Which occupied and virtual blocks of T1 and T2 matter: 6 electrons in 6 orbitals of ZnClH₂⁻ with its Zn–H3 and Zn–H4 bonds stretched to 3.25 Å

ZnClH₂⁻, trigonal planar at the metal, with its Zn–H3 and Zn–H4 bonds stretched from 1.58 to 3.25 Å. It lies in the yz plane. We keep 6 electrons in 6 localized RHF/def2-SVP orbitals, and freeze the other 44. Filled in the mean field: 1 = dx²−y²(Zn), 2 = σ(Zn–H3), 3 = σ(Zn–H4). Empty: 4 = σ*(H3–Zn–H4), 5 = px(Zn), 6 = py(Zn).

H = Σ h_pq E_pq + ½ Σ (pq|rs)(E_pq E_rs − δ_qr E_ps), where E_pq = a_p†a_q + b_p†b_q, and a and b annihilate up and down electrons. Our bounds are for this finite model, defined by these rounded integrals, with h_pq = h_qp, (pq|rs) = (qp|rs) = (rs|pq) and all others zero. Repulsion integrals under 3 were replaced by their mean field. All energies are in millihartree.
h11 = −2705, h22 = −1179, h33 = −1179, h44 = −1294, h55 = −1242, h66 = −1189, h12 = 7, h13 = 7, h14 = −15, h23 = −59, h24 = 112, h26 = −35, h34 = 112, h36 = 35
(11|11) = 1141, (11|22) = 205, (11|33) = 205, (11|44) = 330, (11|55) = 418, (11|66) = 373, (22|22) = 401, (22|33) = 122, (22|44) = 233, (22|55) = 185, (22|66) = 218, (33|33) = 401, (33|44) = 233, (33|55) = 185, (33|66) = 218, (44|44) = 262, (44|55) = 263, (44|66) = 266, (55|55) = 355, (55|66) = 288, (66|66) = 311
(14|14) = 5, (15|15) = 11, (16|16) = 5, (23|23) = 6, (24|24) = 70, (25|25) = 10, (26|26) = 31, (34|34) = 70, (35|35) = 10, (36|36) = 31, (45|45) = 45, (46|46) = 62, (56|56) = 18
(11|12) = −3, (11|13) = −3, (11|14) = 15, (11|23) = 30, (11|24) = −75, (11|26) = 38, (11|34) = −75, (11|36) = −38, (22|16) = −4, (22|23) = −11, (22|24) = 95, (22|26) = −37, (22|34) = −35, (22|36) = 6, (22|46) = −71, (33|16) = 4, (33|23) = −11, (33|24) = −35, (33|26) = −6, (33|34) = 95, (33|36) = 37, (33|46) = 71, (44|23) = 5, (44|24) = −8, (44|34) = −8, (55|14) = −5, (55|23) = 21, (55|24) = −50, (55|26) = 25, (55|34) = −50, (55|36) = −25, (66|14) = 6, (66|23) = 12, (66|24) = −28, (66|26) = 17, (66|34) = −28, (66|36) = −17
(15|25) = 6, (15|35) = 6, (15|45) = −14, (16|26) = −3, (16|36) = −3, (16|46) = 8, (23|24) = −14, (23|26) = 8, (23|34) = −14, (23|36) = −8, (24|26) = −37, (24|36) = 6, (24|46) = −26, (25|35) = 9, (25|45) = −21, (25|56) = 3, (26|34) = −6, (26|46) = −6, (34|36) = 37, (34|46) = 26, (35|45) = −21, (35|56) = −3, (36|46) = −6

We want the energy E of the lowest singlet to within 0.2, using only some blocks of the three-index conditions. A block takes each factor from one class of the mean field's orbitals: occupied (o), {1,2,3}; virtual (v), {4,5,6}. The variational 2-RDM (two-electron reduced density matrix) lower bound, or bootstrap, is a semidefinite program. Its unknowns are the one- and two-body moments (expectation values), and it minimizes ⟨H⟩ under conditions that the true state meets. The moments that it finds, the minimizer, need not be those of any state. They can be taken real, and averaged over spin rotations and the changes of orbitals' signs that leave H unchanged. We start with the sum rules ⟨N⟩ = 6, ⟨E_pq N⟩ = 6⟨E_pq⟩ and ⟨S²⟩ = 0, and with ⟨O†O⟩ ≥ 0 for every O that removes two electrons (the P condition), adds two (Q) or moves one (G). At each step we try further conditions, shortlist them, and from that list keep the cheapest that meets the target, or else the cheapest that gains at least nine tenths as much as the best. A new block can be a matrix of its own, or share one with other blocks, which adds the entries between them. If it joins the last matrix that we kept, we count only the rise in cost.

For orbital 1, say, α1 = a1†a1, β1 = b1†b1, α1′ = 1 − α1, n1 = E11, m1 = 2 − n1, S1 is its spin, and z1 and d1 project on zero and double occupation. A configuration lists the number of electrons in each orbital. The upper bound comes from a truncated configuration-interaction (CI) trial state, here multireference CISD (up to two electrons moved from 222000, 220200 or 202200), at −6115.680. Its main configurations, with their weights rounded down, are 222000 84.0%, 220200 3.7%, 202200 3.7%, 221100 1.7%, 212100 1.7%, 220101 1.4%. We build several such states with the help of full CI, which is affordable here, and pick one with a small error. Full CI also guides the search, by showing how much is left to gain. Numbers are computed in floating point unless they are called proved. Proved bounds are rounded outwards. Unproved energies and gains can be off by 1 in their last digit, as we round them so that they add up. Working uses the printed numbers, an expectation value given without working uses the unrounded moments, and a 0 may be a small number rounded.

Step 1. P, Q and G give −6117.037, which leaves a gap of 1.357. We show a few of the moments, rounded, in units of 10⁻⁴. We mostly pick ones that differ a lot from the trial state's, or that a test below depends on.
moment | meaning | trial state | minimizer
d5 | px(Zn) doubly occupied | 22 | 38
m2n5 | holes in σ(Zn–H3) times electrons in px(Zn) | 46 | 131
n4n5 | electrons in σ*(H3–Zn–H4) times electrons in px(Zn) | 10 | 112
S4·S5 | spin correlation of σ*(H3–Zn–H4) and px(Zn) | 0 | 6
E42 | an electron from σ(Zn–H3) to σ*(H3–Zn–H4) | −1448 | −1533
E43 | an electron from σ(Zn–H4) to σ*(H3–Zn–H4) | −1448 | −1533
E52E35 | electrons from σ(Zn–H3) to px(Zn) and from px(Zn) to σ(Zn–H4) | 5 | −16
Against the trial state, the minimizer changes the terms of H that move no electrons by +4.35. Among the others, it saves most on moving an electron from σ(Zn–H3) to σ*(H3–Zn–H4) (−0.91), then an electron from σ(Zn–H4) to σ*(H3–Zn–H4) (−0.91), then a pair from σ(Zn–H3) to σ*(H3–Zn–H4) (−0.63).

To find the numbered tests, we scan thousands of simple three-index inequalities at the minimizer, and pick a few that it breaks, favouring short ones with a large estimated gain.

Erdahl's T2 condition is ⟨O†O + OO†⟩ ≥ 0 for any sum O of products of a creator followed by two annihilators. The three-body terms cancel.
(1) This tests the spins and occupations of σ*(H3–Zn–H4) and px(Zn) with the T2 operators u = E54a5 and v = n5a4, writing (u,v) for ⟨u†v + vu†⟩.
(u,u) = ⟨n5 − d5 − 2 S4·S5⟩ = 78 − 38 − 2(6) = 28
(v,v) = ⟨n5 + 2 d5⟩ = 78 + 2(38) = 154
(u,v) = ⟨−½ n5 − d5⟩ = −½(78) − 38 = −77
For O = 2u + v, (O,O) = 4(28) + 154 + 4(−77) = −42, which is impossible. The trial state gives 0.

(2) This tests the amplitude for moving an electron from σ(Zn–H3) to σ(Zn–H4) with the T2 operators u = b5†a2a5 and v = b5†a3a5.
(u,u) = ⟨α2α5β5′ + α2′α5′β5⟩ = ⟨½ n5 − d5 + ⅔ S2·S5⟩ = ½(78) − 38 + ⅔(−6) = −3, which is already impossible
(v,v) = ⟨α3α5β5′ + α3′α5′β5⟩ = ⟨½ n5 − d5 + ⅔ S3·S5⟩ = ½(78) − 38 + ⅔(−6) = −3, which is already impossible
(u,v) = ⟨a3†a2α5 − a3†a2β5⟩ = ⟨−⅙ E32n5 − ⅓ E52E35⟩ = −⅙(9) − ⅓(−16) ≈ 3.8
For O = u − v, (O,O) = −3 + (−3) − 2(3.8) = −13.6, which is impossible. The trial state gives 0.

T1 is like T2, but for products of three annihilators.
A condition's cost is its number of Lagrange multipliers: one for an equation or inequality, and r(r + 1)/2 for each spin block with r rows, which makes 2034 for P, Q and G. Its least eigenvalue is that of its matrix at the current minimizer, in the moments' units, with a row for each distinct product of operators. Its gain is the rise in the bound when we add it and solve again.
condition | cost | least eigenvalue | gain
T1 on ooo | 37 | 8399 | 0.000
T1 on oov | 423 | −1.2 | 0.003
T1 on ovv | 423 | −3.3 | 0.014
T1 on vvv | 37 | 8380 | 0.000
T2 on o†oo | 423 | 0.06 | 0.000
T2 on o†ov | 1863 | −13 | 0.023
T2 on o†vv | 423 | 8378 | 0.000
T2 on v†oo | 423 | 8397 | 0.000
T2 on v†ov | 1863 | −7.6 | 0.054
T2 on v†vv | 423 | −7.4 | 0.038
We keep T2 on v†ov, and the gap falls to 1.303.

Step 2.
moment | meaning | trial state | minimizer
z2 | σ(Zn–H3) empty | 548 | 577
m2n5 | holes in σ(Zn–H3) times electrons in px(Zn) | 46 | 129
m3n5 | holes in σ(Zn–H4) times electrons in px(Zn) | 46 | 129
n4n5 | electrons in σ*(H3–Zn–H4) times electrons in px(Zn) | 10 | 118
E42 | an electron from σ(Zn–H3) to σ*(H3–Zn–H4) | −1448 | −1546

(3) This tests the amplitude for moving an electron from σ(Zn–H3) to py(Zn) with the T1 operators u = a1a5b6, v = a1b2a5 and w = a1b3a5.
(u,u) = ⟨α1α5β6 + α1′α5′β6′⟩ = ⟨½ m1 − ¼ m1n5 − ¼ m1n6 + ¼ n5n6 + ⅓ S1·S5 − ⅓ S1·S6 − ⅓ S5·S6⟩ = ½(9) − ¼(18) − ¼(13) + ¼(11) + ⅓(0) − ⅓(1) − ⅓(0) ≈ −0.8, which is already impossible
(v,v) = ⟨α1β2α5 + α1′β2′α5′⟩ = ⟨½ n5 + ¼ m1m2 − ¼ m1n5 − ¼ m2n5 − ⅓ S1·S2 + ⅓ S1·S5 − ⅓ S2·S5⟩ = ½(74) + ¼(13) − ¼(18) − ¼(129) − ⅓(−3) + ⅓(0) − ⅓(0) = 4.5
(w,w) = ⟨α1β3α5 + α1′β3′α5′⟩ = ⟨½ n5 + ¼ m1m3 − ¼ m1n5 − ¼ m3n5 − ⅓ S1·S3 + ⅓ S1·S5 − ⅓ S3·S5⟩ = ½(74) + ¼(13) − ¼(18) − ¼(129) − ⅓(−3) + ⅓(0) − ⅓(0) = 4.5
(u,v) = ⟨b6†b2α1′ − b6†b2α5⟩ = ⟨⅓ E62m1 − ⅓ E62n5 − ⅙ E61E12 − ⅙ E52E65⟩ = ⅓(1) − ⅓(−6) − ⅙(0) − ⅙(3) ≈ 1.8
(u,w) = ⟨b6†b3α1′ − b6†b3α5⟩ = ⟨⅓ E63m1 − ⅓ E63n5 − ⅙ E61E13 − ⅙ E53E65⟩ = ⅓(−1) − ⅓(6) − ⅙(0) − ⅙(−3) ≈ −1.8
(v,w) = ⟨−b3†b2α1′ + b3†b2α5⟩ = ⟨−⅓ E32m1 + ⅓ E32n5 + ⅙ E31E12 + ⅙ E52E35⟩ = −⅓(4) + ⅓(13) + ⅙(6) + ⅙(−7) ≈ 2.8
For O = 2u − v + w, (O,O) = 4(−0.8) + 4.5 + 4.5 − 4(1.8) + 4(−1.8) − 2(2.8) = −14.2, which is impossible. The trial state gives 23.3.

(4) This tests the amplitude for moving an electron from σ(Zn–H3) to σ(Zn–H4) with the T2 operators u = b2†a2a4, v = b2†a2a3 and w = b3†a2a4.
(u,u) = ⟨α2β2′α4 + α2′β2α4′⟩ = ⟨½ m2 − z2 + ⅔ S2·S4⟩ = 60
(v,v) = ⟨α2β2′α3 + α2′β2α3′⟩ = ⟨½ m2 − z2 + ⅔ S2·S3⟩ = 126
(w,w) = ⟨α2β3′α4 + α2′β3α4′⟩ = ⟨½ m2 − ¼ m2m3 − ¼ m2n4 + ¼ m3n4 + ⅓ S2·S3 + ⅓ S2·S4 + ⅓ S3·S4⟩ = 540
(u,v) = ⟨−a4†a3α2′ + a4†a3β2′⟩ = ⟨⅙ E43m2 − ⅓ E42E23⟩ = −83
(u,w) = ⟨b3†b2α2′ − b3†b2α4⟩ = ⟨½ E32m2 − ⅓ E32n4 − ⅙ E42E34⟩ = −179
(v,w) = ⟨−a4†b2†b3a3⟩ = ⟨−½ E23E43⟩ = 177
For O = 4u + v + w, (O,O) = 16(60) + 126 + 540 + 8(−83) + 8(−179) + 2(177) = −116, which is impossible. The trial state gives 121.

From here on we list a block on its own only if its least eigenvalue is negative, and among the six lowest for single blocks. We try only a few shared matrices: up to five that add a block to the last matrix that we kept and, from step 3, up to two that pair new blocks of the other type, T1 or T2. Where there are more to choose from, we compare their least eigenvalues, and favour low ones. We solve with 14 conditions, and list 8.
condition | cost | least eigenvalue | gain
T1 on oov | 423 | −0.46 | 0.000
T1 on ovv | 423 | −3.4 | 0.009
T2 on o†ov | 1863 | −9.1 | 0.022
T2 on v†ov and o†oo in one matrix | 2124 | −3.0 | 0.005
T2 on v†ov and o†ov in one matrix | 5508 | −21 | 0.432
T2 on v†ov and o†vv in one matrix | 2124 | −21 | 0.074
T2 on v†ov and v†oo in one matrix | 2124 | −7.3 | 0.119
T2 on v†ov and v†vv in one matrix | 2124 | −3.1 | 0.007
We keep T2 on v†ov and o†ov in one matrix, and the gap falls to 0.871.

Step 3. The unit is now 10⁻⁵.
moment | meaning | trial state | minimizer
d5 | px(Zn) doubly occupied | 219 | 321
n5 | electrons in px(Zn) | 438 | 648
m1n5 | holes in dx²−y²(Zn) times electrons in px(Zn) | 66 | 233
m1n6 | holes in dx²−y²(Zn) times electrons in py(Zn) | 11 | 211
n4n5 | electrons in σ*(H3–Zn–H4) times electrons in px(Zn) | 100 | 458

(5) This tests the spins and occupations of dx²−y²(Zn), px(Zn) and py(Zn) with the T1 operators u = a1a5b6 and v = a1b5a6.
(u,u) = ⟨α1α5β6 + α1′α5′β6′⟩ = ⟨½ m1 − ¼ m1n5 − ¼ m1n6 + ¼ n5n6 + ⅓ S1·S5 − ⅓ S1·S6 − ⅓ S5·S6⟩ = ½(117) − ¼(233) − ¼(211) + ¼(20) + ⅓(0) − ⅓(−3) − ⅓(0) = −46.5, which is already impossible
(v,v) = ⟨α1β5α6 + α1′β5′α6′⟩ = ⟨½ m1 − ¼ m1n5 − ¼ m1n6 + ¼ n5n6 − ⅓ S1·S5 + ⅓ S1·S6 − ⅓ S5·S6⟩ = ½(117) − ¼(233) − ¼(211) + ¼(20) − ⅓(0) + ⅓(−3) − ⅓(0) = −48.5, which is already impossible
(u,v) = ⟨−a5†b6†b5a6⟩ = ⟨⅔ S5·S6⟩ = ⅔(0) = 0
For O = u + v, (O,O) = −46.5 + (−48.5) + 2(0) = −95, which is impossible. The trial state gives 2.1.

(6) This tests the amplitude for moving an electron from σ(Zn–H4) to σ*(H3–Zn–H4) with the T2 operators u = b5†a4a5, v = b5†a3a5 and w = b5†a1a5.
(u,u) = ⟨α4α5β5′ + α4′α5′β5⟩ = ⟨½ n5 − d5 + ⅔ S4·S5⟩ = ½(648) − 321 + ⅔(−3) = 1
(v,v) = ⟨α3α5β5′ + α3′α5′β5⟩ = ⟨½ n5 − d5 + ⅔ S3·S5⟩ = ½(648) − 321 + ⅔(−1) ≈ 2.3
(w,w) = ⟨α1α5β5′ + α1′α5′β5⟩ = ⟨½ n5 − d5 + ⅔ S1·S5⟩ = ½(648) − 321 + ⅔(0) = 3
(u,v) = ⟨a4†a3α5 − a4†a3β5⟩ = ⟨−⅙ E43n5 − ⅓ E53E45⟩ = −⅙(155) − ⅓(−64) = −4.5
(u,w) = ⟨a4†a1α5 − a4†a1β5⟩ = ⟨−⅙ E41n5 − ⅓ E51E45⟩ = −⅙(2) − ⅓(8) = −3
(v,w) = ⟨a3†a1α5 − a3†a1β5⟩ = ⟨−⅙ E31n5 − ⅓ E51E35⟩ = −⅙(−109) − ⅓(54) ≈ 0.2
For O = 4u + 3v + 2w, (O,O) = 16(1) + 9(2.3) + 4(3) + 24(−4.5) + 16(−3) + 12(0.2) ≈ −105, which is impossible. The trial state gives 0.

We solve with 14 conditions, and list 8.
condition | cost | least eigenvalue | gain
T1 on oov | 423 | −49 | 0.008
T1 on ovv | 423 | −49 | 0.008
T2 on v†ov, o†ov and o†oo in one matrix | 3825 | −86 | 0.057
T2 on v†ov, o†ov and o†vv in one matrix | 3825 | −95 | 0.092
T2 on v†ov, o†ov and v†oo in one matrix | 3825 | −145 | 0.328
T2 on v†ov, o†ov and v†vv in one matrix | 3825 | −25 | 0.017
T1 on ooo and ovv in one matrix | 685 | −163 | 0.065
T1 on ooo and oov in one matrix | 685 | −122 | 0.024
We keep T2 on v†ov, o†ov and v†oo in one matrix, and the gap falls to 0.543.

Step 4. The unit is now 10⁻⁴.
moment | meaning | trial state | minimizer
m2 | holes in σ(Zn–H3) | 1428 | 1461
n5 | electrons in px(Zn) | 44 | 60
m1n5 | holes in dx²−y²(Zn) times electrons in px(Zn) | 7 | 17
E42 | an electron from σ(Zn–H3) to σ*(H3–Zn–H4) | −1448 | −1469
E63n5 | an electron from σ(Zn–H4) to py(Zn), times electrons in px(Zn) | 0 | 15
Against the trial state, the minimizer changes the terms of H that move no electrons by +1.89. Among the others, it saves most on moving an electron from σ*(H3–Zn–H4) to py(Zn) (−0.40), then an electron from σ(Zn–H3) to σ*(H3–Zn–H4) (−0.22), then an electron from σ(Zn–H4) to σ*(H3–Zn–H4) (−0.22).

(7) This tests the amplitude for moving an electron from σ(Zn–H4) to py(Zn) with the T1 operators u = a1b5a6, v = a1a3b5 and w = a1a4b5.
(u,u) = ⟨α1β5α6 + α1′β5′α6′⟩ = ⟨½ m1 − ¼ m1n5 − ¼ m1n6 + ¼ n5n6 − ⅓ S1·S5 + ⅓ S1·S6 − ⅓ S5·S6⟩ = ½(9) − ¼(17) − ¼(9) + ¼(7) − ⅓(0) + ⅓(−1) − ⅓(0) ≈ −0.6, which is already impossible
(v,v) = ⟨α1α3β5 + α1′α3′β5′⟩ = ⟨½ n5 + ¼ m1m3 − ¼ m1n5 − ¼ m3n5 + ⅓ S1·S3 − ⅓ S1·S5 − ⅓ S3·S5⟩ = ½(60) + ¼(12) − ¼(17) − ¼(64) + ⅓(−1) − ⅓(0) − ⅓(0) ≈ 12.4
(w,w) = ⟨α1α4β5 + α1′α4′β5′⟩ = ⟨½ m1 − ¼ m1n4 − ¼ m1n5 + ¼ n4n5 + ⅓ S1·S4 − ⅓ S1·S5 − ⅓ S4·S5⟩ = ½(9) − ¼(8) − ¼(17) + ¼(16) + ⅓(−3) − ⅓(0) − ⅓(0) = 1.25
(u,v) = ⟨a6†a3α1′ − a6†a3β5⟩ = ⟨⅙ E63m1 − ⅓ E63n5 + ⅙ E61E13 − ⅙ E53E65⟩ = ⅙(1) − ⅓(15) + ⅙(1) − ⅙(−7) = −3.5
(u,w) = ⟨a6†a4α1′ − a6†a4β5⟩ = ⟨⅙ E64m1 − ⅓ E64n5 + ⅙ E61E14 − ⅙ E54E65⟩ = ⅙(0) − ⅓(0) + ⅙(0) − ⅙(0) = 0
(v,w) = ⟨−a4†a3α1′ + a4†a3β5⟩ = ⟨−⅙ E43m1 + ⅓ E43n5 − ⅙ E41E13 + ⅙ E53E45⟩ = −⅙(−3) + ⅓(9) − ⅙(−4) + ⅙(−4) = 3.5
For O = 3u + v − w, (O,O) = 9(−0.6) + 12.4 + 1.25 + 6(−3.5) − 6(0) − 2(3.5) = −19.75, which is impossible. The trial state gives 6.8.

We solve with 12 conditions, and list 7.
condition | cost | least eigenvalue | gain
T1 on oov | 423 | −0.68 | 0.002
T1 on ovv | 423 | −0.68 | 0.002
T2 on v†ov, o†ov, v†oo and o†oo in one matrix | 4635 | −2.7 | 0.108
T2 on v†ov, o†ov, v†oo and o†vv in one matrix | 4635 | −7.1 | 0.116
T2 on v†ov, o†ov, v†oo and v†vv in one matrix | 4635 | −3.3 | 0.105
T1 on oov and ovv in one matrix | 1656 | −1.9 | 0.055
T1 on ooo and ovv in one matrix | 685 | −0.99 | 0.010
We keep T2 on v†ov, o†ov, v†oo and o†vv in one matrix, and the gap falls to 0.427.

Step 5.
moment | meaning | trial state | minimizer
n4 | electrons in σ*(H3–Zn–H4) | 2391 | 2433
n5 | electrons in px(Zn) | 44 | 61
m1n5 | holes in dx²−y²(Zn) times electrons in px(Zn) | 7 | 16
m1n6 | holes in dx²−y²(Zn) times electrons in py(Zn) | 1 | 9
E42 | an electron from σ(Zn–H3) to σ*(H3–Zn–H4) | −1448 | −1472

(8) This tests the amplitude for moving an electron from σ(Zn–H3) to py(Zn) with the T1 operators u = a1b5a6, v = a1a2b5 and w = a1a3b5.
(u,u) = ⟨α1β5α6 + α1′β5′α6′⟩ = ⟨½ m1 − ¼ m1n5 − ¼ m1n6 + ¼ n5n6 − ⅓ S1·S5 + ⅓ S1·S6 − ⅓ S5·S6⟩ = ½(8) − ¼(16) − ¼(9) + ¼(5) − ⅓(0) + ⅓(0) − ⅓(0) = −1, which is already impossible
(v,v) = ⟨α1α2β5 + α1′α2′β5′⟩ = ⟨½ n5 + ¼ m1m2 − ¼ m1n5 − ¼ m2n5 + ⅓ S1·S2 − ⅓ S1·S5 − ⅓ S2·S5⟩ = ½(61) + ¼(11) − ¼(16) − ¼(67) + ⅓(−1) − ⅓(0) − ⅓(0) ≈ 12.2
(w,w) = ⟨α1α3β5 + α1′α3′β5′⟩ = ⟨½ n5 + ¼ m1m3 − ¼ m1n5 − ¼ m3n5 + ⅓ S1·S3 − ⅓ S1·S5 − ⅓ S3·S5⟩ = ½(61) + ¼(11) − ¼(16) − ¼(67) + ⅓(−1) − ⅓(0) − ⅓(0) ≈ 12.2
(u,v) = ⟨a6†a2α1′ − a6†a2β5⟩ = ⟨⅙ E62m1 − ⅓ E62n5 + ⅙ E61E12 − ⅙ E52E65⟩ = ⅙(−1) − ⅓(−13) + ⅙(−1) − ⅙(6) = 3
(u,w) = ⟨a6†a3α1′ − a6†a3β5⟩ = ⟨⅙ E63m1 − ⅓ E63n5 + ⅙ E61E13 − ⅙ E53E65⟩ = ⅙(1) − ⅓(13) + ⅙(1) − ⅙(−6) = −3
(v,w) = ⟨−a3†a2α1′ + a3†a2β5⟩ = ⟨−⅙ E32m1 + ⅓ E32n5 − ⅙ E31E12 + ⅙ E52E35⟩ = −⅙(1) + ⅓(−16) − ⅙(3) + ⅙(8) ≈ −4.7
For O = 5u − v + w, (O,O) = 25(−1) + 12.2 + 12.2 − 10(3) + 10(−3) − 2(−4.7) ≈ −51, which is impossible. The trial state gives 24.8.

We solve with 10 conditions, and list 6.
condition | cost | least eigenvalue | gain
T1 on oov | 423 | −1.1 | 0.006
T1 on ovv | 423 | −1.1 | 0.006
T2 on v†ov, o†ov, v†oo, o†vv and o†oo in one matrix | 5445 | −3.9 | 0.162
T2 on v†ov, o†ov, v†oo, o†vv and v†vv in one matrix | 5445 | −3.6 | 0.112
T1 on oov and ovv in one matrix | 1656 | −2.0 | 0.050
T1 on ovv and vvv in one matrix | 685 | −1.1 | 0.006
The last addition has raised the gain of T1 on oov from 0.002 to 0.006. We keep T2 on v†ov, o†ov, v†oo, o†vv and o†oo in one matrix, and the gap falls to 0.265.

Step 6. The unit is now 10⁻⁵.
moment | meaning | trial state | minimizer
n5 | electrons in px(Zn) | 438 | 550
S2·S3 | spin correlation of σ(Zn–H3) and σ(Zn–H4) | −803 | −882
E42 | an electron from σ(Zn–H3) to σ*(H3–Zn–H4) | −14479 | −14661
E62n5 | an electron from σ(Zn–H3) to py(Zn), times electrons in px(Zn) | 0 | −115
E63n5 | an electron from σ(Zn–H4) to py(Zn), times electrons in px(Zn) | 0 | 115

(9) This tests the amplitude for moving an electron from σ(Zn–H3) to py(Zn) with the T1 operators u = a1a5b6, v = a1b2a5 and w = a1b3a5.
(u,u) = ⟨α1α5β6 + α1′α5′β6′⟩ = ⟨½ m1 − ¼ m1n5 − ¼ m1n6 + ¼ n5n6 + ⅓ S1·S5 − ⅓ S1·S6 − ⅓ S5·S6⟩ = 4
(v,v) = ⟨α1β2α5 + α1′β2′α5′⟩ = ⟨½ n5 + ¼ m1m2 − ¼ m1n5 − ¼ m2n5 − ⅓ S1·S2 + ⅓ S1·S5 − ⅓ S2·S5⟩ = 121
(w,w) = ⟨α1β3α5 + α1′β3′α5′⟩ = ⟨½ n5 + ¼ m1m3 − ¼ m1n5 − ¼ m3n5 − ⅓ S1·S3 + ⅓ S1·S5 − ⅓ S3·S5⟩ = 121
(u,v) = ⟨b6†b2α1′ − b6†b2α5⟩ = ⟨⅓ E62m1 − ⅓ E62n5 − ⅙ E61E12 − ⅙ E52E65⟩ = 27
(u,w) = ⟨b6†b3α1′ − b6†b3α5⟩ = ⟨⅓ E63m1 − ⅓ E63n5 − ⅙ E61E13 − ⅙ E53E65⟩ = −27
(v,w) = ⟨−b3†b2α1′ + b3†b2α5⟩ = ⟨−⅓ E32m1 + ⅓ E32n5 + ⅙ E31E12 + ⅙ E52E35⟩ = −31
For O = 5u − v + w, (O,O) = 25(4) + 121 + 121 − 10(27) + 10(−27) − 2(−31) = −136, which is impossible. The trial state gives 257.

We solve with 8 conditions, and list 3.
condition | cost | least eigenvalue | gain
T2 on v†ov, o†ov, v†oo, o†vv, o†oo and v†vv in one matrix | 6255 | −12 | 0.075
T1 on oov and ovv in one matrix | 1656 | −6.8 | 0.026
T1 on ovv and vvv in one matrix | 685 | 2.7 | 0.000
We keep T2 on v†ov, o†ov, v†oo, o†vv, o†oo and v†vv in one matrix, and the gap falls to 0.190.

T2′ extends T2 by letting each of its two squares add its own single annihilators, on any of the same orbitals, to O.
These six additions cost 27531, and meet the target. For comparison, P, Q and G would leave 0.402 with all of T1 at a cost of 2695, or 0.190 with all of T2′ at a cost of 30201.

For the conditions that we kept, the Lagrange multipliers write H as a constant plus terms with nonnegative expectation values (a sum-of-squares certificate, too long to print). Rounding them and the trial state, checking in exact arithmetic and rounding the result outwards proves −6115.870 ≤ E ≤ −6115.679.
Evaluating the certificate in the trial state shows where the remaining gap is, rounded so as to add up: 0.012 in P, 0.016 in Q and 0.162 in T2 on v†ov, o†ov, v†oo, o†vv, o†oo and v†vv in one matrix. The other condition has under 0.001. Full CI gives −6115.854, so 0.174 of the gap is the trial state's own error.